Raising a lower bound a few operators at a time: the π and unpaired electrons of the radical anion of vinyllithium with the three bonds at C2 each 8° out of plane

C₂H₃Li⁻, the radical anion of vinyllithium (SMILES [Li]C=C, with its heavy atoms numbered from the left), with the three bonds at C2 each 8° out of plane. Bond lengths in Å: C2–C3 1.33. We keep 3 electrons in 4 atom-centred combinations of ROHF/cc-pVDZ orbitals of the doublet, and freeze the other 16. They are 1 = p(C2), 2 = p(C3), 3 = sp(Li), 4 = p(Li).

Let a_p and b_p remove an up and a down electron from orbital p, and E_pq = a_p†a_q + b_p†b_q. Then H = Σ h_pq E_pq + ½ Σ (pq|rs) (E_pq E_rs − δ_qr E_ps) is defined by these rounded integrals, with h_pq = h_qp and (pq|rs) = (qp|rs) = (rs|pq). Any others are set to zero. That can drop small repulsion integrals, apart from their mean field, which we add to h. With that and the rounding, this H is only a model of the active space. Energies are in millihartree.
h11 = −540, h22 = −652, h33 = −275, h44 = −277, h12 = −150, h13 = −2, h14 = −47, h23 = −3, h24 = −30, h34 = −1
(11|11) = 617, (11|22) = 334, (11|33) = 134, (11|44) = 183, (22|22) = 592, (22|33) = 131, (22|44) = 170, (33|33) = 215, (33|44) = 184, (44|44) = 214
(12|12) = 7, (14|14) = 2, (24|24) = 2, (34|34) = 29
(11|12) = −13, (11|14) = −4, (11|24) = 5, (22|12) = −12, (22|14) = 6, (22|24) = −2, (33|14) = −3, (33|24) = −3
(13|34) = −3, (23|34) = −2

E₀ is the lowest energy of this finite-basis H for 3 electrons with total spin 1/2. ⟨H⟩ is linear in the moments γ_pq = ⟨E_pq⟩ and Γ(pq|rs) = ⟨E_pq E_rs⟩ − δ_qr γ_ps, the spin-free one- and two-electron reduced density matrices (RDMs). As H is real, we can take the state to be real, with γ_pq = γ_qp and Γ(pq|rs) = Γ(rs|pq) = Γ(qp|sr). Minimizing ⟨H⟩ over all values of the moments that meet a chosen set of necessary conditions is a semidefinite program, and gives a lower bound (the variational 2-RDM method, or bootstrap).

Our operators are the excitations E_pq, the triplet excitations M_pq = √6 b_p†a_q, the singlet pairs S_pq = b_q a_p + b_p a_q, the triplet pairs T_pq = √6 a_q a_p, the hole pairs S† and T†, and c_p = √2 a_p and c†. The square roots only clear fractions. Averaging a state over all directions of its spin leaves γ and Γ unchanged, so we always do so, for trial states too. Then γ and Γ determine the averages of our operators' products. Normal ordering gives
⟨M_pq†M_rs⟩ = 3δ_pr γ_qs − Γ(qp|rs) − 2Γ(qs|rp)
⟨S_pq†S_rs⟩ = Γ(pr|qs) + Γ(ps|qr)
For holes, add 2δ_pq w_rs + 2δ_rs w_pq − δ_ps w_rq − δ_rq w_ps to each Γ(pq|rs), where w = δ − γ.

The N-representability conditions that we impose are:
- Sum rules, two for the number of electrons and one for the total spin: Σ γ_pp = 3, Σ_r Γ(pq|rr) = 2γ_pq and Σ Γ(pq|qp) = 0.
- Box bounds: 0 ≤ γ_pp ≤ 2, 0 ≤ Γ(pp|qq) ≤ 4, and any other γ is within ±1 and Γ within ±2.
- ⟨A†A⟩ ≥ 0 for each single operator A above.
- The square O†O has ⟨O†O⟩ ≥ 0 for every real combination O of the operators in a chosen basis, so that their moment matrix ⟨A†B⟩ is positive semidefinite. It has a block for each type of operator, and the constant 1 counts as type E. Complete blocks give the P (S, T), Q (S†, T†) and G (E, M) conditions.

This H is small enough to diagonalize, so we do that first. To make a trial state, we take the main kets of the exact lowest state, and optimize and round their amplitudes. This trial state, which we don't normalize, gives an upper bound. In its kets, pq creates the singlet pair a_p†b_q† + a_q†b_p†, pp creates a_p†b_p†, and a lone p creates a_p†.
ψ = 50|12 3⟩ + 44|22 3⟩ + 27|11 3⟩ + 14|24 3⟩ + 10|14 3⟩ + 2|44 3⟩
Its energy is U ≈ −1108.016, and its correlation energy, counted from the determinant of its most occupied natural orbitals, is 22. The orbitals hold 0.81, 1.12, 1.00 and 0.07 electrons. By the gap we mean U minus the lower bound, and by a gain or loss a rise or fall of the lower bound. We also solve with complete blocks beforehand, and use that bound and E₀ to judge our progress and decide when to stop.

We start with these operators in the basis:
Complete blocks: E, T†
The bound is then −1137.38.

At each step we look for single operators or small groups that would rule out the current minimizer, and shortlist them, mainly by cheap estimates that use ψ. We try each candidate by solving again, and keep the one that raises the bound most per operator. Those that we show or work through are picked afterwards: the winner, and a sample that favours large gains and violations. Choices are made before rounding, and ties or very near ties are broken arbitrarily. Gains, losses and computed bounds follow from the rounded gaps, so a very small gain or loss shows as zero. Moments, matrix entries, weights and other diagnostics are each rounded from unrounded values, so they can disagree in the last digits, or show as zero when small. Numbers are computed in floating point unless they are called proved. Proved bounds are rounded outwards, and the windows between them come from the printed numbers, as do percentages. By the minimizer we mean the optimal moments, taken near their analytic centre if they aren't unique.

The dual solution is a certificate: it writes ⟨H⟩ as the bound plus nonnegative terms, such as weighted squares. A term's slack is its value in ψ, so the slacks add up to the gap and show where the bound, or ψ, falls short. In a tight certificate, an operator's square can therefore have a large weight only if the operator nearly annihilates ψ. A certificate's split into squares isn't unique, so squares that we quote in different places can come from different splits. If a square averages to −v at the minimizer, forcing it up to zero should raise the bound by about kv²/2, where k is its stiffness. A new operator often gains more than that, since it allows other squares too. One extra solve gives the stiffness of every square: 1/k = gᵀ(∇²Φ)⁻¹g, where g is the gradient of that average with respect to the independent moments, and Φ = −μ Σ log det is the interior-point solver's barrier, summed over the blocks and scalar inequalities, at the central path's point with μ = gap/200.

Step 1. The gap is 29.36. We try 22 candidates, and show 6.
The off-diagonal moments that lower the minimizer's energy most, relative to ψ, are Γ(34|34) = −0.28 (0.00 in ψ; coefficient 29 in ⟨H⟩, counting every term with this moment) and Γ(12|12) = −0.17 (0.29 in ψ; coefficient 7 in ⟨H⟩).
add | lowest eigenvector of the enlarged matrix | eigenvalue −v | eigenvector's square in ψ | k | kv²/2 | gain
M11, M12, M21 | 0.7 M21 − 0.6 M12 + 0.5 M11 | −0.84 | 0.26 | 29 | 10 | 18.33
M12, M21, M22 | 0.7 M21 − 0.5 M12 − 0.5 M22 | −0.84 | 0.27 | 29 | 10 | 19.57
M21, M22 | 0.9 M21 − 0.4 M22 | −0.17 | 0.033 | 1000 | 14 | 7.62
M34, M43 | M34 − 0.3 M43 | −0.13 | 0.33 | 21 | 0.18 | 0.19
S11, S12, S22 | 0.7 S11 + 0.6 S22 − 0.5 S12 | −0.60 | 0.16 | 62 | 11 | 20.03
S33, S44 | 0.7 S44 + 0.7 S33 | −0.57 | 0.001 | 30 | 4.9 | 4.93
We keep S11, S12 and S22. The operator S12 − 0.8 S22 takes an electron from the antibonding combination of p(C2) and p(C3), φ1 − 0.8φ2 (where φ_p is orbital p), which holds only 0.06 electrons. So its square averages to only 0.11 in ψ, against 1.2 for S12 alone. The new certificate has S12 in the square of S11 − 0.87 S12 + 0.47 S22, with weight 36.

Step 2. The gap is 9.33. We try 22 candidates, and show 6.
Slack in each block or other part of the certificate, leaving out any that rounds to zero: E 9.0, S 0.3.
Terms with most slack, taking at most one from each block: the square of E34 + 0.3 E43 − 0.14 E31 − 0.13 E32 + … with weight 51 has 4.1.
Off the diagonal, the energy is lowered most by Γ(34|34) = −0.27 (0.00 in ψ; coefficient 29 in ⟨H⟩), γ14 = 0.252 (0.240 in ψ; coefficient −94 in ⟨H⟩) and γ24 = 0.287 (0.277 in ψ; coefficient −60 in ⟨H⟩).
The minimizer has Γ(12|44) = 0.119 (0.03 in ψ; coefficient 0 in ⟨H⟩), γ44 = 0.102, Γ(11|44) = 0.04, Γ(14|41) = 0.04, Γ(14|42) = 0.06, Γ(22|44) = 0.08 and Γ(24|42) = 0.06. For O = M24 + 0.8 M14,
⟨O†O⟩ = [3γ44 − 2Γ(22|44) − Γ(24|42)] + 0.64[3γ44 − 2Γ(11|44) − Γ(14|41)] − 1.6[2Γ(12|44) + Γ(14|42)] = 0.09 + 0.12 − 0.48 = −0.27, against 0.006 in ψ.
Adding M14 and M24 would give the enlarged matrix the lowest eigenvalue −0.17, whose eigenvector's square has stiffness 63, which suggests a gain of 0.91. They gain 0.94.
Other candidates:
add | eigenvector | −v | in ψ | k | kv²/2 | gain
S33, S44 | 0.7 S44 + 0.7 S33 + 0.1 S11 + 0.1 S22 + … | −0.57 | 0.032 | 24 | 3.9 | 5.51
S44 | 0.8 S44 + 0.5 S11 − 0.3 S12 + 0.3 S22 | −0.13 | 0.057 | 86 | 0.73 | 0.99
S11†, S12†, S22† | 0.7 S12† + 0.6 S22† + 0.4 S11† | −0.10 | 0.009 | 400 | 2.0 | 1.94
S33†, S44† | S33† + 0.1 S44† | −0.046 | 0.080 | 50 | 0.05 | 0.10
T23, T34 | T34 + 0.3 T23 | −0.038 | 0.0064 | 420 | 0.30 | 0.37
We keep S33 and S44. Since S44 takes an electron from the nearly empty p(Li), it nearly annihilates ψ, and its square averages to only 0.0019 there. The new certificate has S44 in the square of S33 + 0.79 S11 − 0.62 S12 + 0.55 S44 + …, with weight 14.

Step 3. The gap is 3.82. We try 22 candidates, and show 10.
(a) The minimizer has Γ(12|22) = 0.513 (0.533 in ψ; coefficient −24 in ⟨H⟩), γ11 = 0.795 (0.806 in ψ), γ12 = 0.890, γ22 = 1.12, Γ(11|22) = 0.609, Γ(12|21) = 0.609 and Γ(22|22) = 0.45. For O = M21 − 0.5 M22,
⟨O†O⟩ = [3γ11 − 2Γ(11|22) − Γ(12|21)] + 0.25[3γ22 − 3Γ(22|22)] − [3γ12 − 3Γ(12|22)] = 0.558 + 0.503 − 1.131 = −0.070, against 0.0094 in ψ.
Adding M21 and M22 would give eigenvalue −0.060 and stiffness 490, so we expect 0.88. They gain 1.11.
(b) The minimizer has Γ(12|44) = 0.101 (0.03 in ψ; coefficient 0 in ⟨H⟩), Γ(22|44) = 0.08 (0.05 in ψ), γ44 = 0.103, Γ(11|44) = 0.04, Γ(14|41) = 0.04, Γ(14|42) = 0.04 and Γ(24|42) = 0.08. For O = M24 + 0.8 M14,
⟨O†O⟩ = [3γ44 − 2Γ(22|44) − Γ(24|42)] + 0.64[3γ44 − 2Γ(11|44) − Γ(14|41)] − 1.6[2Γ(12|44) + Γ(14|42)] = 0.07 + 0.12 − 0.39 = −0.20, against 0.006 in ψ.
Adding M14 and M24 would give eigenvalue −0.12 and stiffness 67, so we expect 0.48. They gain 0.59.
(c) The minimizer has Γ(12|44) = 0.10 (0.03 in ψ; coefficient 0 in ⟨H⟩) and Γ(12|42) = 0.075 (0.107 in ψ; coefficient 0 in ⟨H⟩). For A = S14, B = S24, C = S22 and D = S12,
⟨A†A⟩ = Γ(11|44) + Γ(14|41) = 0.08
⟨A†B⟩ = Γ(12|44) + Γ(14|42) = 0.143, ⟨B†B⟩ = Γ(22|44) + Γ(24|42) = 0.17
⟨A†C⟩ = 2Γ(12|42) = 0.150, ⟨B†C⟩ = 2Γ(22|24) = 0.36, ⟨C†C⟩ = 2Γ(22|22) = 0.91
⟨A†D⟩ = Γ(11|24) + Γ(12|41) = 0.27, ⟨B†D⟩ = Γ(12|24) + Γ(14|22) = 0.36, ⟨C†D⟩ = 2Γ(12|22) = 1.03, ⟨D†D⟩ = Γ(11|22) + Γ(12|21) = 1.22
So O = A − 0.8B + 0.7C − 0.5D has ⟨O†O⟩ = −0.19, against 0.010 in ψ.
Adding S14 and S24 would give eigenvalue −0.085 and stiffness 76, so we expect 0.27. They gain 0.74, and separately they gain 0.29 and 0.01.
Gains from other candidates: M11 and M24 → 0.04; M14, M24 and M41 → 0.64; M14, M24 and M42 → 0.64; S14 → 0.29; S24 → 0.01; S11†, S12† and S22† → 1.43; T14 and T24 → 0.45.
We keep M21 and M22. The operator M22 − 1.2 M21 takes an electron from the antibonding combination of p(C3) and p(C2), φ2 − 1.2φ1, which holds only 0.06 electrons. So its square averages to only 0.23 in ψ, against 2.0 for M22 alone. The new certificate has M22 in the square of M21 − 0.54 M22, with weight 32, and its cross terms with M22 supply −106 of the coefficient −300 of γ12 in ⟨H⟩.

Step 4. The gap is 2.707. We try 24 candidates, and show 9.
Terms with most slack: the square of E11 + 0.92 E14 + 0.88 E21 − 1.05 + … with weight 19 has 0.8; the square of S12 − 0.96 S11 − 0.88 S44 − 0.66 S22 + … with weight 11 has 0.25.
Off the diagonal, the energy is lowered most by γ24 = 0.309 (0.277 in ψ; coefficient −60 in ⟨H⟩), γ14 = 0.260 (0.240 in ψ; coefficient −94 in ⟨H⟩), Γ(34|43) = −0.07 (−0.04 in ψ; coefficient 29 in ⟨H⟩) and Γ(24|33) = 0.32 (0.28 in ψ; coefficient −6 in ⟨H⟩).
The minimizer has Γ(24|44) = −0.027 (0.007 in ψ; coefficient 0 in ⟨H⟩) and Γ(22|44) = 0.081 (0.047 in ψ). For A = M24, B = M21 and C = M44,
⟨A†A⟩ = 3γ44 − 2Γ(22|44) − Γ(24|42) = 0.07
⟨A†B⟩ = 3γ14 − Γ(12|24) − 2Γ(14|22) = 0.25, ⟨B†B⟩ = 3γ11 − 2Γ(11|22) − Γ(12|21) = 0.59
⟨A†C⟩ = −3Γ(24|44) = 0.08, ⟨B†C⟩ = −Γ(12|44) − 2Γ(14|42) = −0.19, ⟨C†C⟩ = 3γ44 − 3Γ(44|44) = 0.29
So O = A − 0.5B − 0.5C has ⟨O†O⟩ = −0.14, against 0.039 in ψ.
Adding M24 and M44 would give eigenvalue −0.091 and stiffness 39, so we expect 0.16. They gain 0.286, and separately they gain 0.124 and 0.161.
Other candidates:
add | eigenvector | −v | in ψ | k | kv²/2 | gain
M11 | 0.8 M21 − 0.6 M22 − 0.1 M11 | −0.0061 | 0.0017 | 16000 | 0.30 | 0.335
M12 | 0.8 M21 − 0.5 M22 − 0.1 M12 | −0.0043 | 0.0024 | 18000 | 0.17 | 0.268
M14, M24 | 0.7 M24 + 0.6 M14 − 0.4 M21 + 0.2 M22 | −0.13 | 0.003 | 23 | 0.19 | 0.345
M24 | 0.8 M24 − 0.6 M21 + 0.1 M22 | −0.036 | 0.0035 | 200 | 0.13 | 0.124
M44 | 0.9 M21 − 0.5 M22 + 0.2 M44 | −0.0088 | 0.0031 | 980 | 0.038 | 0.161
S14 | 0.6 S14 − 0.5 S11 + 0.5 S22 − 0.3 S12 + … | −0.062 | 0.0001 | 120 | 0.23 | 0.543
S24 | 0.6 S22 − 0.5 S11 − 0.5 S24 − 0.2 S44 + … | −0.038 | 0.0007 | 200 | 0.14 | 0.555
T12, T14 | 0.7 T12 − 0.7 T14 | −0.035 | 0 | 380 | 0.23 | 0.198
We keep S24, which takes a singlet pair from p(C3) and p(Li).

Step 5. The gap is 2.152. We try 24 candidates, and show 9.
(a) The minimizer has Γ(34|43) = −0.068 (−0.036 in ψ; coefficient 29 in ⟨H⟩), Γ(24|33) = 0.303 (0.277 in ψ; coefficient −6 in ⟨H⟩), Γ(22|33) = 1.11, Γ(23|32) = −0.60, Γ(23|34) = −0.181 and Γ(33|44) = 0.068. For O = S34 − 0.2 S23,
⟨O†O⟩ = [Γ(33|44) + Γ(34|43)] + 0.04[Γ(22|33) + Γ(23|32)] − 0.4[Γ(23|34) + Γ(24|33)] = 0.000 + 0.020 − 0.049 = −0.029, against 0.0034 in ψ.
Adding S23 and S34 would give eigenvalue −0.035 and stiffness 190, so we expect 0.12. They gain 0.630, and separately they gain 0.004 and 0.034.
(b) The minimizer has Γ(14|24) = −0.06 (0.02 in ψ; coefficient 0 in ⟨H⟩) and Γ(22|44) = 0.071 (0.047 in ψ). For A = M24, B = M22 and C = M41,
⟨A†A⟩ = 3γ44 − 2Γ(22|44) − Γ(24|42) = 0.078
⟨A†B⟩ = 3γ24 − 3Γ(22|24) = 0.40, ⟨B†B⟩ = 3γ22 − 3Γ(22|22) = 1.98
⟨A†C⟩ = −3Γ(14|24) = 0.19, ⟨B†C⟩ = −2Γ(12|24) − Γ(14|22) = −0.57, ⟨C†C⟩ = 3γ11 − 2Γ(11|44) − Γ(14|41) = 2.26
So O = A − 0.2B − 0.1C has ⟨O†O⟩ = −0.041, against 0.018 in ψ.
Adding M24 and M41 would give eigenvalue −0.046 and stiffness 250, so we expect 0.26. They gain 0.669, and separately they gain 0.138 and 0.284.
(c) The minimizer has Γ(23|23) = 0.06 (0.00 in ψ; coefficient 0 in ⟨H⟩) and Γ(13|23) = 0.07 (0.00 in ψ; coefficient 0 in ⟨H⟩). For A = S22†, B = S33† and C = S12†,
⟨A†A⟩ = 4 − 4γ22 + 2Γ(22|22) = 0.45
⟨A†B⟩ = 2Γ(23|23) = 0.12, ⟨B†B⟩ = 4 − 4γ33 + 2Γ(33|33) = 0.07
⟨A†C⟩ = −2γ12 + 2Γ(12|22) = −0.72, ⟨B†C⟩ = 2Γ(13|23) = 0.14, ⟨C†C⟩ = 2 − γ11 − γ22 + Γ(11|22) + Γ(12|21) = 1.28
So O = A − B + 0.6C has ⟨O†O⟩ = −0.29, against 0.048 in ψ.
Adding S12†, S22† and S33† would give eigenvalue −0.12 and stiffness 28, so we expect 0.20. They gain 0.134.
Gains from other candidates: M11 → 0.361; M12 → 0.310; M14, M24 and M41 → 1.025; M33 → 0.063; S13 and S34 → 0.630; S23 → 0.004.
We keep M11, which flips the spin in p(C2). The sum M11 + M22 is √6 times the spin-lowering operator of p(C2) and p(C3) together, whose spins largely cancel: its square averages to 0.21 in ψ, against 1.9 for M11 alone. The new certificate has M11 in the square of M21 − 0.67 M22 − 0.13 M11, with weight 44.

Step 6. The gap is 1.791. We try 22 candidates.
Off the diagonal, the energy is lowered most by γ24 = 0.301 (0.277 in ψ; coefficient −60 in ⟨H⟩), γ14 = 0.252 (0.240 in ψ; coefficient −94 in ⟨H⟩), Γ(34|43) = −0.066 (−0.036 in ψ; coefficient 29 in ⟨H⟩) and Γ(34|34) = −0.011 (0.000 in ψ; coefficient 29 in ⟨H⟩).
As a check, we then solve for each operator not yet in block M, with these gains: M12 → 0.007; M13 → 0.000; M14 → 0.149; M23 → 0.000; M24 → 0.253; M31 → 0.000; M32 → 0.004; M33 → 0.051; M34 → 0.000; M41 → 0.000; M42 → 0.156; M43 → 0.000; M44 → 0.765.
And for each not yet in block S: S13 → 0.008; S14 → 0.155; S23 → 0.007; S34 → 0.034.
The best of these is also the best of our candidates. We keep M44, which flips the spin in p(Li). The sum M11 + M22 + M44 is √6 times the spin-lowering operator of p(C2), p(C3) and p(Li) together, whose spins largely cancel: its square averages to 0 in ψ, against 0.21 for M44 alone. The new certificate has M44 in the square of M44 + 0.96 M11 + 0.87 M22 + 0.18 M21, with weight 8.6.

Step 7. The gap is 1.026. We try 22 candidates, and show 9.
Terms with most slack: the square of E11 + 0.83 E22 + 0.37 E34 − 1.87 + … with weight 91 has 0.35; the square of S44 + 0.64 S11 − 0.62 S12 + 0.45 S22 + … with weight 12 has 0.10.
Off the diagonal, the energy is lowered most by Γ(34|43) = −0.071 (−0.036 in ψ; coefficient 29 in ⟨H⟩), γ24 = 0.291 (0.277 in ψ; coefficient −60 in ⟨H⟩) and γ14 = 0.246 (0.240 in ψ; coefficient −94 in ⟨H⟩).
add | eigenvector | −v | in ψ | k | kv²/2 | gain
M12 | 0.7 M44 + 0.5 M12 + 0.4 M21 + 0.3 M22 + … | −0.0041 | 0.0019 | 1600 | 0.013 | 0.025
M13 | 0.8 M21 + 0.5 M44 + 0.4 M11 − 0.04 M13 + … | −0.0029 | 0.0040 | 960 | 0.004 | 0.010
M14 | 0.6 M22 + 0.5 M14 + 0.4 M44 + 0.3 M11 + … | −0.013 | 0.0008 | 470 | 0.040 | 0.132
S13, S23 | 0.5 S13 − 0.5 S11 − 0.5 S23 + 0.4 S22 + … | −0.080 | 0.016 | 6.4 | 0.020 | 0.016
S14 | 0.7 S14 − 0.6 S33 − 0.3 S24 − 0.3 S11 + … | −0.021 | <0.0001 | 140 | 0.031 | 0.127
S23 | 0.7 S33 − 0.6 S11 + 0.4 S22 − 0.1 S23 + … | −0.0078 | 0.010 | 210 | 0.006 | 0.013
S34 | 0.7 S34 + 0.6 S11 − 0.2 S22 − 0.2 S33 + … | −0.035 | 0.021 | 30 | 0.018 | 0.032
S11†, S12†, S22† | 0.7 S12† + 0.6 S22† + 0.4 S11† | −0.010 | 0.0072 | 1800 | 0.090 | 0.126
T12, T13, T34 | 0.7 T12 − 0.7 T34 − 0.3 T13 | −0.028 | 0.0051 | 47 | 0.018 | 0.012
We keep M14, which moves an electron from p(Li) to p(C2) and flips its spin. Since M14 takes an electron from the nearly empty p(Li), it nearly annihilates ψ, and its square averages to only 0.15 there. The new certificate has M14 in the square of M21 − 0.78 M22 − 0.19 M11 − 0.17 M14 + …, with weight 38, and its cross terms with M14 supply −7.6 of the coefficient −8 of Γ(11|14) in ⟨H⟩.

Step 8. The gap is 0.894. We try 22 candidates, and show 7.
Slack by part: E 0.73, M 0.07, S 0.08, T† 0.01.
(a) The minimizer has Γ(12|44) = 0.047 (0.034 in ψ; coefficient 0 in ⟨H⟩) and Γ(22|44) = 0.064 (0.047 in ψ). For A = M24 and B = M14,
⟨A†A⟩ = 3γ44 − 2Γ(22|44) − Γ(24|42) = 0.084
⟨A†B⟩ = −2Γ(12|44) − Γ(14|42) = −0.131, ⟨B†B⟩ = 3γ44 − 2Γ(11|44) − Γ(14|41) = 0.160
So O = A + 0.8B has ⟨O†O⟩ = −0.023, against 0.0058 in ψ.
Adding M24 would give eigenvalue −0.015 and stiffness 410, so we expect 0.046. It gains 0.066.
(b) The minimizer has Γ(13|43) = 0.014 (0.000 in ψ; coefficient −6 in ⟨H⟩). For A = S33, B = S14 and C = S24,
⟨A†A⟩ = 2Γ(33|33) = 0.003
⟨A†B⟩ = 2Γ(13|43) = 0.028, ⟨B†B⟩ = Γ(11|44) + Γ(14|41) = 0.065
⟨A†C⟩ = 2Γ(23|43) = 0.013, ⟨B†C⟩ = Γ(12|44) + Γ(14|42) = 0.085, ⟨C†C⟩ = Γ(22|44) + Γ(24|42) = 0.11
So O = A − 0.8B + 0.5C has ⟨O†O⟩ = −0.028, against 0.0005 in ψ.
Adding S14 would give eigenvalue −0.020 and stiffness 150, so we expect 0.030. It gains 0.078.
Gains from other candidates: M42 → 0.057; S13 and S23 → 0.035; S23 → 0.020; S34 → 0.056; T12, T13 and T34 → 0.036.
We keep S14, which takes a singlet pair from p(C2) and p(Li). The operator S14 − 0.8 S24 takes an electron from the antibonding combination of p(C2) and p(C3), φ1 − 0.8φ2, which holds only 0.06 electrons. So its square averages to only 0.00070 in ψ, against 0.048 for S14 alone. The new certificate has S14 in the square of S22 − 0.64 S12 − 0.48 S44 − 0.47 S11 + 0.21 S14 − 0.13 S24 + …, with weight 16, and its cross terms with S14 supply −6.5 of the coefficient −8 of Γ(11|14) in ⟨H⟩.

Step 9. The gap is 0.816. We try 22 candidates, and show 9.
add | eigenvector | −v | in ψ | k | kv²/2 | gain
M12 | 0.6 M11 − 0.6 M12 − 0.5 M14 − 0.3 M21 + … | −0.0045 | 0.0026 | 1500 | 0.015 | 0.033
M24 | 0.7 M24 + 0.5 M14 + 0.3 M22 + 0.3 M11 + … | −0.013 | 0.0056 | 590 | 0.050 | 0.073
M32 | 0.9 M21 − 0.4 M22 + 0.2 M44 − 0.05 M32 + … | −0.0042 | 0.0058 | 440 | 0.004 | 0.025
S13 | 0.6 S22 − 0.6 S33 − 0.5 S11 + 0.2 S13 + … | −0.012 | 0.011 | 180 | 0.013 | 0.024
S13, S23 | 0.5 S13 − 0.5 S11 − 0.5 S23 + 0.5 S22 + … | −0.074 | 0.015 | 11 | 0.030 | 0.047
S13, S23, S34 | 0.5 S11 − 0.5 S13 − 0.4 S22 + 0.4 S34 + … | −0.089 | 0.012 | 20 | 0.079 | 0.273
S23 | 0.7 S33 − 0.5 S11 + 0.3 S22 − 0.1 S23 + … | −0.0072 | 0.0094 | 440 | 0.011 | 0.024
S34 | 0.7 S34 + 0.6 S11 − 0.3 S22 − 0.1 S33 + … | −0.047 | 0.019 | 44 | 0.049 | 0.067
T12, T13, T34 | 0.7 T12 − 0.7 T34 − 0.3 T13 | −0.041 | 0.0044 | 100 | 0.084 | 0.048
We keep S13, S23 and S34. To see why S34 and S23 go together, note that S34|24 3⟩ = S23|22 3⟩. These kets have amplitudes 14 and 44 in ψ, so they cancel in S34 − 0.32 S23. Its square averages to 0.0051 in ψ, against 0.036 for S34 alone. The new certificate has S23 in the square of S34 + 0.28 S33 − 0.21 S23 − 0.08 S24 + …, with weight 10, and its cross terms with S23 supply −4.4 of the coefficient −6 of Γ(24|33) in ⟨H⟩.

Step 10. The gap is 0.543. We try 19 candidates, and show 9.
Slack by part: E 0.26, M 0.05, S 0.23.
Terms with most slack: the square of S34 − 0.23 S33 − 0.11 S13 − 0.05 S23 + … with weight 26 has 0.18; the square of E22 + 0.82 E11 − 0.22 E14 − 1.8 + … with weight 213 has 0.17.
add | eigenvector | −v | in ψ | k | kv²/2 | gain
M12 | 0.6 M14 − 0.5 M11 + 0.5 M12 + 0.3 M21 + … | −0.0046 | 0.0015 | 4300 | 0.045 | 0.055
M12, M24, M33 | 0.5 M14 + 0.5 M24 − 0.5 M21 + 0.4 M22 + … | −0.024 | 0.021 | 140 | 0.040 | 0.217
M24 | 0.8 M24 + 0.4 M22 + 0.3 M14 + 0.3 M11 + … | −0.010 | 0.0017 | 1200 | 0.060 | 0.067
M24, M33 | 0.6 M21 − 0.6 M24 − 0.5 M14 − 0.3 M22 + … | −0.022 | 0.016 | 280 | 0.068 | 0.141
M33 | 0.7 M21 − 0.5 M14 − 0.4 M22 + 0.07 M33 + … | −0.015 | 0.015 | 160 | 0.018 | 0.027
M41 | 0.6 M21 − 0.5 M44 − 0.5 M22 + 0.1 M41 + … | −0.00092 | 0.00015 | 17000 | 0.007 | 0.016
S12†, S22†, S33† | 0.8 S33† − 0.5 S22† − 0.3 S12† | −0.014 | 0.012 | 25 | 0.002 | 0.002
T12, T14 | 0.7 T14 + 0.7 T12 | −0.0052 | 0 | 3000 | 0.041 | 0.054
T13, T34 | 0.9 T34 + 0.3 T13 | −0.013 | 0.0065 | 570 | 0.048 | 0.065
We keep M12, M24 and M33. The new certificate has M33 in the square of M24 + 0.72 M14 − 0.34 M21 − 0.03 M33 + …, with weight 14.

With 18 operators added, the bound is −1108.342 and the gap is 0.326. We stop here, because little is left to gain in this way.

To judge what completing one block would gain, we can add up kv²/2 over the negative eigenvectors that it would have at the last minimizer:
block | lowest eigenvalue | Σ kv²/2 | gain
M | −0.0090 | 0.007 | 0.025
S† | −0.027 | 0.008 | 0.076
T | −0.0060 | 0.007 | 0.091
Completing every block, which gives all of P, Q and G, would leave a gap of 0.158. Adding the T1 and T2 conditions as well, ⟨O†O + OO†⟩ ≥ 0 for every cubic O, would leave 0.096.

To see which of the first 9 choices still matter, we take each out of the final basis in turn:
operators | gain when added | loss if removed now
S11, S12, S22 | 20.03 | 1.388
S33, S44 | 5.51 | 5.64
M21, M22 | 1.11 | 0.769
S24 | 0.555 | 0.050
M11 | 0.361 | 0.147
M44 | 0.765 | 0.008
M14 | 0.132 | 0.083
S14 | 0.078 | 0.092
S13, S23, S34 | 0.273 | 0.262

Call an orbital full if it holds over 1.5 electrons in ψ, empty if under 0.5, and otherwise half-full. This is what the bound loses when a whole class of operators is taken out of the basis, leaving aside the constant and any linear operators:
block | takes electrons from | puts them into | operators | loss
E | half-full | half-full | 9 | 47.0
E | empty | half-full | 3 | 0.161
E | half-full | empty | 3 | 6.38
E | empty | empty | 1 | 0.000
M | half-full | half-full | 5 | 2.023
M | empty | half-full | 2 | 0.205
M | empty | empty | 1 | 0.008
S | half-full, half-full | – | 6 | 7.71
S | empty, half-full | – | 3 | 0.281
S | empty, empty | – | 1 | 3.13
T† | – | half-full, half-full | 3 | 0.017
T† | – | empty, half-full | 3 | 0.017

The sum-of-squares certificate for the conditions that we chose, rounded to rational numbers and verified in exact arithmetic, proves E₀ ≥ −1108.343. These are some of its main squares:
weight | operator | slack
207 | E22 + 0.49 E11 − 0.2 E21 − 1.48 + … | 0.081
116 | E11 + 0.37 E21 − 0.3 E14 − 0.97 + … | 0.035
61 | S12 − 0.75 S22 − 0.71 S11 + 0.1 S24 + … | 0.001
29 | M21 − 0.86 M22 − 0.44 M11 − 0.36 M14 + … | 0.008
24 | S11 − 0.53 S22 − 0.13 S24 − 0.13 S14 + … | 0.004
11 | M14 − 0.73 M11 + 0.4 M12 − 0.1 M44 + … | 0.024

With the trial state, we have proved −1108.343 ≤ E₀ ≤ −1108.016, a window of 0.327, or 1.5% of ψ's correlation energy. Our earlier diagonalization gave E₀ ≈ −1108.112, so the lower bound is off by 0.231 and the upper by 0.096.